Is there a gap in a qutrit chain with the moves 01 ↔ 10 and 02 ↔ 20?

Each site of an infinite chain has the states |0⟩, |1⟩, |2⟩, and H = Σhᵢ, where hᵢ acts on 2 consecutive sites as P₁ + P₂ + P₃, with orthogonal projectors on
P₁: 3|01⟩ + |10⟩
P₂: 3|02⟩ − |20⟩
P₃: |21⟩
Bound Δ, the infimum of the positive spectrum over all finite defects and domain walls between zero-energy states.

All bounds are rounded outwards (lower ones down, upper ones up). The percentage after “at least” comes from the printed bounds, and is rounded down.

The moves conserve the counts N(1) and N(2). Up to period 3, the repeating patterns on which no term acts are 0, 1 and 2.

Upper bounds. H maps a finite defect in such patterns only to other shapes and positions of it, and any positive level among these is at least Δ (z is the Bloch phase per step, tried at ±1). A search of hundreds of defects for low levels gave these examples:
- …222 111… cannot move. On it H = 1.
- …000 1 000… only hops, in steps of 1. On it 10H = 10 + 3z + 3z⁻¹. At z = −1 this is 2/5.

On 3 sites, h₁+h₂ splits the strings on which it acts into connected classes:
001 010 100 (and 4 more with this spectrum): [[9,3,0], [3,10,3], [0,3,1]]/10, eigenvalues 0, 7/10, 13/10
021 201 210: [[19,−3,0], [−3,10,3], [0,3,11]]/10, eigenvalues 7/10, 13/10, 2
121 (and 3 more with this spectrum): 1

Lower bounds. Let εₘ be the least nonzero level of m consecutive terms with open ends. Terms more than 1 apart commute, so their products are ≥ 0, and ‖h‖ ≤ 1. Squaring the block and adding its translates, as Knabe did, then gives Δ ≥ (mεₘ − 1)/(m − 1). A semidefinite program also finds a γ for which H² − γH splits into positive m-term pieces and positive distant products, so Δ ≥ γ.
m | largest matrix | εₘ ≥ | in the class of | Knabe | unknowns in the program | γ | seconds
2 | 3 | 7/10 | 001 | 2/5 | 3 | 0.400000 | 0.04
3 | 6 | 0.5757 | 0001 | 0.363 | – | not run | 0.02
4 | 10 | 0.5145 | 00001 | 0.352 | – | not run | 0.04
5 | 20 | 0.4803 | 000001 | 0.350 | – | not run | 0.09
6 | 35 | 0.4594 | 0000001 | 0.351 | – | not run | 0.2
7 | 70 | 0.4456 | 00000001 | 0.3532 | – | not run | 0.6

A short certificate, checked exactly, is M = {h₁,h₂} + ΣᵢΣ_P aᵢ(P) Pᵢ ≥ 0, where h = ΣP:
projector | a₁, a₂ | 1 − Σa
P₁, P₂ | 3/10, 3/10 | 2/5
P₃ | 1/2, 1/10 | 2/5
The anticommutators have total weight 1 at distance 1, as in H², and farther terms commute and have products ≥ 0. So the translates of M add up to at most H² − (2/5)H, and Δ ≥ 2/5. On each class of connected states on which a term acts, M is
001 010 100 (and 4 more with this spectrum): [[27,36,9], [36,48,12], [9,12,3]]/100, eigenvalues 0 (×2), 39/50
021 201 210: [[217,−66,−9], [−66,48,42], [−9,42,73]]/100, characteristic polynomial 1250x³ − 4225x² + 2945x − 132, eigenvalues 0.0481, 0.905, 2.43
121 (and 1 more with this spectrum): 1/10
211 (and 1 more with this spectrum): 1/2

The certificate meets the last defect's level, so Δ = 2/5 exactly. The level ε₇ exceeds Δ by at least 11%.